Temple's inequality for a cosh-type well on the line

(a) A particle on the line has H = −d²/dx² + V with V = 2 cosh²x − 2 sech⁴x (ħ²/2m = 1). E₀ is its lowest energy. Enclose E₀ from the mean and variance of H in simple states, with a proved bound on the next level.
(b) As in (a), with V = 2 cosh²x − 6 sech⁴x.
(c) As in (a), with V = 2 cosh²x − 10 sech⁴x.

Bounds are rounded outwards (lower ones down, upper ones up), and energy variances are rounded up. Gaps and percentages come from the rounded numbers as printed.

(a) The ground state has no node, so work among even states. Put y = sech²x ∈ (0, 1], so that y′ = −2y tanh x, tanh²x = 1 − y and V = 2/y − 2y².

Let E₁ be the next level in this sector. The Pöschl–Teller potential V₀ = −20y has levels eₙ = −(4 − 2n)² for n < 2, and a continuum from 0. Since
  y(V − V₀ − 110/9) = 2 − 110y/9 + 20y² − 2y³ = (y − 1/3)²(18 − 2y) + 2y²/3 ≥ 0
min–max gives E₁ ≥ −4 + 110/9 = 74/9.

If E₁ ≥ ρ, then (H − E₀)(H − ρ) ≥ 0, so a state of mean energy η < ρ and variance σ² gives Temple's bounds η − σ²/(ρ − η) ≤ E₀ ≤ η. Take ρ = 74/9.

For ψ = φ = sech³x, (H + 9)ψ = (2/y + 12y − 2y²)φ. Averaging over the normalized φ², ⟨yⁿ⁺¹⟩/⟨yⁿ⟩ = 2(n + 3)/(2n + 7), so ⟨1/y²⟩ = 15/8, ⟨1/y⟩ = 5/4, ⟨y⟩ = 6/7, ⟨y²⟩ = 16/21, ⟨y³⟩ = 160/231 and ⟨y⁴⟩ = 640/1001. Then
  (ψ, (H + 9)ψ) = ⟨2/y + 12y − 2y²⟩ = 5/2 + 72/7 − 32/21 = 473/42
  ‖(H + 9)ψ‖² = ⟨4/y² + 48 − 8y + 144y² − 48y³ + 4y⁴⟩ = 15/2 + 48 − 48/7 + 768/7 − 2560/77 + 2560/1001 = 36513/286
so η = −9 + 473/42 = 95/42 and σ² = 36513/286 − (473/42)² < 0.838. Thus E₀ ≥ 95/42 − 0.838/(74/9 − 95/42) > 2.121.

So 2.121 ≤ E₀ ≤ 2.262, a gap of 6.4% of the zero-point energy. Numerically (uncertified) E₀ ≈ 2.2073. On the same scale the lower bound misses it by 3.9%, and the upper by 2.5%. With the numerical E₁ ≈ 10.90 for ρ, this state would give about 2.1649 (uncertified).

(b) Put y = sech²x ∈ (0, 1], so that y′ = −2y tanh x, tanh²x = 1 − y and V = 2/y − 6y².

The Pöschl–Teller potential V₀ = −20y has levels eₙ = −(4 − 2n)² for n < 2, and a continuum from 0. Since
  y(V − V₀ − 71/6) = 2 − 71y/6 + 20y² − 6y³ = (y − 1/3)²(119/8 − 6y) + (9/8)(y − 5/9)² ≥ 0
min–max gives E₁ ≥ −4 + 71/6 = 47/6.

Take ρ = 47/6.

For ψ = φ = (sech x)^(7/2), (H + 49/4)ψ = (2/y + 63y/4 − 6y²)φ. Averaging over the normalized φ², ⟨yⁿ⁺¹⟩/⟨yⁿ⟩ = (2n + 7)/(2(n + 4)), so ⟨1/y²⟩ = 8/5, ⟨1/y⟩ = 6/5, ⟨y⟩ = 7/8, ⟨y²⟩ = 63/80, ⟨y³⟩ = 231/320 and ⟨y⁴⟩ = 429/640. Then
  (ψ, (H + 49/4)ψ) = ⟨2/y + 63y/4 − 6y²⟩ = 12/5 + 441/32 − 189/40 = 1833/160
  ‖(H + 49/4)ψ‖² = ⟨4/y² + 63 − 24y + 3969y²/16 − 189y³ + 36y⁴⟩ = 32/5 + 63 − 21 + 250047/1280 − 43659/320 + 3861/160 = 168251/1280
so η = −49/4 + 1833/160 = −127/160 and σ² = 168251/1280 − (1833/160)² < 0.201. Thus E₀ ≥ −127/160 − 0.201/(47/6 + 127/160) > −0.8171.

So −0.8171 ≤ E₀ ≤ −0.7937, a gap of 0.73% of the zero-point energy (3.19). Numerically (uncertified) E₀ ≈ −0.80567. On the same scale the lower bound misses it by 0.36%, and the upper by 0.38%. With the numerical E₁ ≈ 9.625 for ρ, this state would give about −0.81304 (uncertified).

(c) Put y = sech²x ∈ (0, 1], so that y′ = −2y tanh x, tanh²x = 1 − y and V = 2/y − 10y².

The Pöschl–Teller potential V₀ = −20y has levels eₙ = −(4 − 2n)² for n < 2, and a continuum from 0. Since
  y(V − V₀ − 56/5) = 2 − 56y/5 + 20y² − 10y³ = (y − 2/5)²(12 − 10y) + 2/25 ≥ 0
min–max gives E₁ ≥ −4 + 56/5 = 36/5.

Take ρ = 36/5.

For ψ = φ = sech⁴x, (H + 16)ψ = (2/y + 20y − 10y²)φ. Averaging over the normalized φ², ⟨yⁿ⁺¹⟩/⟨yⁿ⟩ = 2(n + 4)/(2n + 9), so ⟨1/y²⟩ = 35/24, ⟨1/y⟩ = 7/6, ⟨y⟩ = 8/9, ⟨y²⟩ = 80/99, ⟨y³⟩ = 320/429 and ⟨y⁴⟩ = 896/1287. Then
  (ψ, (H + 16)ψ) = ⟨2/y + 20y − 10y²⟩ = 7/3 + 160/9 − 800/99 = 397/33
  ‖(H + 16)ψ‖² = ⟨4/y² + 80 − 40y + 400y² − 400y³ + 100y⁴⟩ = 35/6 + 80 − 320/9 + 32000/99 − 128000/429 + 89600/1287 = 124205/858
so η = −16 + 397/33 = −131/33 and σ² = 124205/858 − (397/33)² = 931/28314. Thus E₀ ≥ −131/33 − (931/28314)/(36/5 + 131/33) = −10019/2522 > −3.97265.

So −3.97265 ≤ E₀ ≤ −3.96969, a gap of 0.073% of the zero-point energy (4.03). Numerically (uncertified) E₀ ≈ −3.970868. On the same scale the lower bound misses it by 0.044%, and the upper by 0.029%. With the numerical E₁ ≈ 8.344 for ρ, this state would give about −3.972367 (uncertified).